Exactly solvable pieces for the spin-3/2 Heisenberg model on the body-centred tetragonal lattice, J = (2/3, 1)

Spins 3/2 sit on the infinite body-centred tetragonal lattice (square layers, each over the squares' centres of the last). Its 3D cell has one site (A), and A(0,0,1) is A shifted by (0,0,1) cells. Each cell's six bonds form two symmetry classes:
class 1, J₁ = 2/3: A–A(0,0,1), A–A(1,−1,0) (in a layer, making sheets)
class 2, J₂ = 1: A–A(1,0,0), A–A(0,1,0), A–A(1,0,1), A–A(0,1,1) (between layers, making a connected net)
H = Σ J Sᵢ·Sⱼ counts each bond once, with ħ = 1. Bound the ground-state energy per site, e.

Decimal bounds are rounded outwards (lower ones down, upper ones up). Gaps and percentages come from the printed numbers.

Let cₖ be the mean of ⟨S·S⟩ over class k. The classes have 2 and 4 bonds per site, so e = (4/3)c₁ + 4c₂. An operator inequality on a small piece, averaged over its symmetry copies, constrains c₁ and c₂ in any state. Minimizing e under such constraints gives a lower bound. A piece's sites are numbered as listed, and a sum of spins shares its letter with its quantum number.

Single bonds allow −15/4 ≤ c₁, c₂ ≤ 9/4, so e ≥ −20, with the optimum c = (−15/4, −15/4).

Stars.
(a) On the eight-arm star {A, A(1,0,0), A(−1,0,0), A(0,1,0), A(0,−1,0), A(1,0,1), A(−1,0,−1), A(0,1,1), A(0,−1,−1)}, K = S₂+…+S₉ and T = S₁+K give S₁·K = (1/2)T(T+1) − (1/2)K(K+1) − 15/8, with minimum −39/2 at (K, T) = (12, 21/2) (next −18 at (11, 19/2), then −33/2 at (10, 17/2)). Its eight bonds of class 2 give 8c₂ ≥ −39/2, which the last optimum's −30 violates.
(b) On the twelve-arm star {A, A(1,0,0), A(−1,0,0), A(0,1,0), A(0,−1,0), A(0,0,1), A(0,0,−1), A(1,−1,0), A(−1,1,0), A(1,0,1), A(−1,0,−1), A(0,1,1), A(0,−1,−1)}, K = S₂+…+S₁₃ and T = S₁+K give S₁·K = (1/2)T(T+1) − (1/2)K(K+1) − 15/8, with minimum −57/2 at (K, T) = (18, 33/2) (next −27 at (17, 31/2), then −51/2 at (16, 29/2)). Its four class-1 and eight class-2 bonds give 4c₁ + 8c₂ ≥ −57/2, which the last optimum's −45 violates.
By (a) and (b), e = (1/6)(8c₂) + (1/3)(4c₁ + 8c₂) ≥ −13/4 − 19/2 = −51/4, now at c = (−9/4, −39/16).

Simplices.
(c) On the tetrahedron {A, A(1,0,0), A(0,1,0), A(0,0,−1)}, T = S₁+S₂+S₃+S₄ gives S₁·S₂ + S₁·S₃ + S₁·S₄ + S₂·S₃ + S₂·S₄ + S₃·S₄ = (1/2)T(T+1) − 15/2, with minimum −15/2 at T = 0 (next −13/2 at 1, then −9/2 at 2). Its bonds 1–4, 2–3 (class 1) and 1–2, 1–3, 2–4, 3–4 (class 2) give 2c₁ + 4c₂ ≥ −15/2, which the last optimum's −57/4 violates.
By (a) and (c), e = (1/6)(8c₂) + (2/3)(2c₁ + 4c₂) ≥ −13/4 − 5 = −33/4, now at c = (9/8, −39/16).

Complete multipartite pieces gain nothing, as c = (9/8, −39/16) still satisfies all 6 inequalities kept for these pieces, which aren't listed here.

Pieces with weighted inner bonds.
(d) On the 6-site piece {A, A(0,0,1), A(−1,0,0), A(0,−1,0), A(1,0,1), A(0,1,1)}, K = S₃+S₄, L = S₅+S₆, M = K+L and T = S₁+S₂+M give S₁·S₂ + S₁·M + S₂·M + S₅·S₆ + S₃·S₄ = (1/2)T(T+1) − (1/2)M(M+1) + (1/2)L(L+1) + (1/2)K(K+1) − 45/4, with minimum −57/4 at (K, L, M, T) = (2, 2, 4, 1), (2, 3, 5, 2) and (3, 3, 6, 3) (next −53/4 at (1, 2, 3, 0) and (1, 3, 4, 1)), up to swapping like groups of sites. Its three class-1 and eight class-2 bonds give 3c₁ + 8c₂ ≥ −57/4, which the last optimum's −129/8 violates.
(e) On the four-triangle windmill {A, A(1,0,0), A(1,0,1), A(−1,0,0), A(−1,0,−1), A(0,1,0), A(0,1,1), A(0,−1,0), A(0,−1,−1)}, K = S₂+S₃, L = S₄+S₅, M = S₆+S₇, N = S₈+S₉, P = K+L+M+N and T = S₁+P give 2S₁·P + S₈·S₉ + S₆·S₇ + S₄·S₅ + S₂·S₃ = T(T+1) − P(P+1) + (1/2)N(N+1) + (1/2)M(M+1) + (1/2)L(L+1) + (1/2)K(K+1) − 75/4, with minimum −30 at (K, L, M, N, P, T) = (2, 2, 2, 2, 8, 13/2), (2, 2, 2, 3, 9, 15/2), (2, 2, 3, 3, 10, 17/2), (2, 3, 3, 3, 11, 19/2) and (3, 3, 3, 3, 12, 21/2) (next −29), up to swapping like groups of sites. Its four class-1 and eight class-2 bonds, counted with their weights, give 4c₁ + 16c₂ ≥ −30, which the last optimum's −69/2 violates.
By (d) and (e), e = (1/3)(3c₁ + 8c₂) + (1/12)(4c₁ + 16c₂) ≥ −19/4 − 5/2 = −29/4, now at c = (3/4, −33/16).

Trial states give upper bounds.
Put A up, reversing with each step along the first or second axis. Then 0 of 2 and 4 of 4 bonds are antiparallel, so c = (9/4, −9/4) and e ≤ −6.
On each antiparallel bond, with i up and j down, now apply exp(−2iθ SˣᵢSʸⱼ), and write s = sin θ, u = cos θ. These gates commute, and a partner of spin S shortens a site's mean spin by u^(2S). Summing 2S over a site's partners gives m = 24. With g = uᵐ⁻¹, a gated bond's ⟨S·S⟩ is multiplied by gᵢgⱼ + s(gᵢ + gⱼ), and any other's by u^(2S) for each partner that its ends don't share:
  c₁ = (9/4)u²⁴
  c₂ = −(9/4)u⁴⁶ − (9/2)su²³
At s = 0.05, c ≈ (2.18342, −2.34274) and e ≤ −6.4597.

Each row keeps the pieces above it, except in the last column. Gaps run from the exact fractions above to the −6.4597 of the gated state, relative to its magnitude.
pieces added | inequalities kept for these pieces (the strongest for each left side) | e ≥ | gap | e ≥ from these and single bonds
single bonds | 4 | −20.0000 | 210% | −20.0000
stars | 7 | −12.7500 | 97% | −12.7500
simplices | 1 | −8.2500 | 28% | −9.0000
complete multipartite pieces | 6 | −8.2500 | 28% | −9.0000
pieces with weighted inner bonds | 160 | −7.2500 | 12% | −7.2500
The last column also rests on:
  2c₁ + 6c₂ ≥ −27/2, from equal weights on the square pyramid {A, A(1,0,0), A(0,−1,−1), A(0,0,−1), A(1,−1,0)}
  for simplices, e = (2/3)(−c₁) + (2c₁ + 4c₂) ≥ −3/2 − 15/2 = −9
  for complete multipartite pieces, e = (2/3)(2c₁ + 6c₂) ≥ −9
Of the inequalities kept in all rows together, 168 aren't printed above, as no bound in the table needs them.

So −7.2500 ≤ e ≤ −6.4597. The gated state leaves slack 2.0583 in (d) and 1.2498 in (e). Multiplied by 1/3 and 1/12, that is 87% and 13% of the gap of 0.7903. With e ≤ −6.4597, single bonds and the lettered inequalities force c₁ ≥ −1.561; −2.438 ≤ c₂ ≤ −1.094.

Varying J₁ alone also uses:
  4c₁ ≥ −21/2, from equal weights on the four-arm star {A, A(0,0,1), A(0,0,−1), A(1,−1,0), A(−1,1,0)}
  13c₁ + 16c₂ ≥ −165/4, from weights 5 (1–2, 1–3, 1–4, 1–5) and 3 (3–4, 3–5, 4–5) on the 5-site piece {A, A(0,0,1), A(1,0,0), A(0,1,0), A(0,0,−1)}
  16c₁ + 31c₂ ≥ −225/4, from weights 5 (1–2, 3–4, 5–6) and 4 (1–3, 1–4, 1–5, 1–6, 2–3, 2–4, 2–5, 2–6) on the 6-site piece {A, A(1,0,0), A(0,1,0), A(0,0,−1), A(1,−1,0), A(1,0,1)}
  15c₁ + 32c₂ ≥ −225/4, from weights 5 (1–2, 3–4, 5–6) and 4 (1–3, 1–4, 1–5, 1–6, 2–3, 2–4, 2–5, 2–6) on the 6-site piece {A, A(0,0,1), A(−1,0,0), A(0,−1,0), A(1,0,1), A(0,1,1)}
The bound is then a broken line:
J₁ | optimal c | e ≥
0 to 1/2 | (9/4, −39/16) | −39/4 + (9/2)J₁
1/2 to 3/4 | (3/4, −33/16) | −33/4 + (3/2)J₁
3/4 to 15/16 | (1/4, −15/8) | −15/2 + (1/2)J₁
15/16 to 32/31 | (−225/188, −225/188) | −225/47 − (225/94)J₁
32/31 to 13/8 | (−505/196, −95/196) | −95/49 − (505/98)J₁
13/8 to 2 | (−21/8, −57/128) | −57/32 − (21/4)J₁